Casimir inequalities for a spin-½ Heisenberg branched chain with four sites and one pendant spin per cell

Each cell n ∈ ℤ has spins aₙ, bₙ, cₙ and dₙ of length ½ (ħ = 1), and

H = Σₙ [aₙ·bₙ + aₙ·aₙ₊₁ + bₙ·cₙ + cₙ·dₙ].

Bound the ground-state energy per cell, e, in exact rationals by adding angular momenta.

Bounds and percentage ranges are rounded outwards (lower ends down, upper ends up). The gap and percentages come from the printed bounds.

Averaged over n, let x = ⟨aₙ·bₙ⟩, y = ⟨aₙ·aₙ₊₁⟩, z = ⟨bₙ·cₙ⟩ and u = ⟨cₙ·dₙ⟩, so that e = x + y + z + u. A block here is two groups of spins, with one coupling inside each and one between them. The pairs in a group of total length A add up to [A(A + 1) − Σs(s + 1)]/2, and groups of lengths A ≥ B have a scalar product in [−B(A + 1), AB]. A block's lowest level is a linear inequality on the means, and a linear program combines these.

Single bonds give x ≥ −3/4, y ≥ −3/4, z ≥ −3/4 and u ≥ −3/4, so e ≥ −3/4 − 3/4 − 3/4 − 3/4 = −3.

Blocks of three spins:
- a₁·(b₁ + a₂) ≥ −½×(1 + 1), so x + y ≥ −1 (the last optimum had −3/2).
- c₁·(b₁ + d₁) ≥ −½×(1 + 1), so z + u ≥ −1 (was −3/2).
Then e = (x + y) + (z + u) ≥ −1 − 1 = −2. An optimal point is x = −1/2, y = −1/2, z = −1/2, u = −1/2. Such blocks of four, five or six gain nothing in x, y, z and u alone.

All two-group blocks of up to six among nine consecutive spins (ordered a₁, b₁, c₁, d₁, a₂, …), with 26 unknowns, stay at −2.

From above, take products of blocks in which two groups at full length are coupled to their least total spin. The projection theorem gives the moments, and a bond between blocks has their product. Periods of 1 and 2 cells were searched.
- Single spins, repeated every two cells: point a₁, c₁, b₂, d₂ up and b₁, d₁, a₂, c₂ down. Then x = −1/4, y = −1/4, z = −1/4 and u = −1/4, so e ≤ −1.
- Pairs, repeated every cell: couple a₁ with b₁ to a singlet, so that ⟨a₁·b₁⟩ = −3/4; likewise c₁ with d₁. Then x = −3/4, y = 0, z = 0 and u = −3/4, so e ≤ −3/2 = −1.5.
- Up to five spins: nothing lower was found.

Numerically, locally translation-invariant density matrices on 11 spins certify e ≥ −1.771 (0.9 s for the best cluster tried), and a matrix-product state of bond dimension 32 certifies e ≤ −1.747 (0.8 s). The gap between the rational bounds −2 and −3/2 is 0.500, about 29% of |e| ≈ 1.747. By the numerical bounds, the rational lower bound's own error is 45 to 51% of that gap.

The matrix-product state has x = −0.534, y = −0.261, z = −0.303 and u = −0.649 (uncertified). Its excess over −2 is the sum of each inequality's slack times its multiplier:

inequality | slack | multiplier | product
x + y ≥ −1 | 0.205 | 1 | 0.205
z + u ≥ −1 | 0.048 | 1 | 0.048

These products, from the rounded means, add up to 0.253.

With coupling J on the u bonds, e = x + y + z + Ju. Other blocks then matter too:
- a₂·(a₁ + a₃) ≥ −½×(1 + 1), so y ≥ −1/2.
- b₁·(a₁ + c₁) ≥ −½×(1 + 1), so x + z ≥ −1.
- a₂·(a₁ + b₂ + a₃) ≥ −½×(3/2 + 1), so x + 2y ≥ −5/4.

J | optimal x, y, z, u | e ≥
0 to 1/2 | −1/4, −1/2, −3/4, −1/4 | −3/2 − (1/4)J
1/2 to 4 | −3/4, −1/4, −1/4, −3/4 | −5/4 − (3/4)J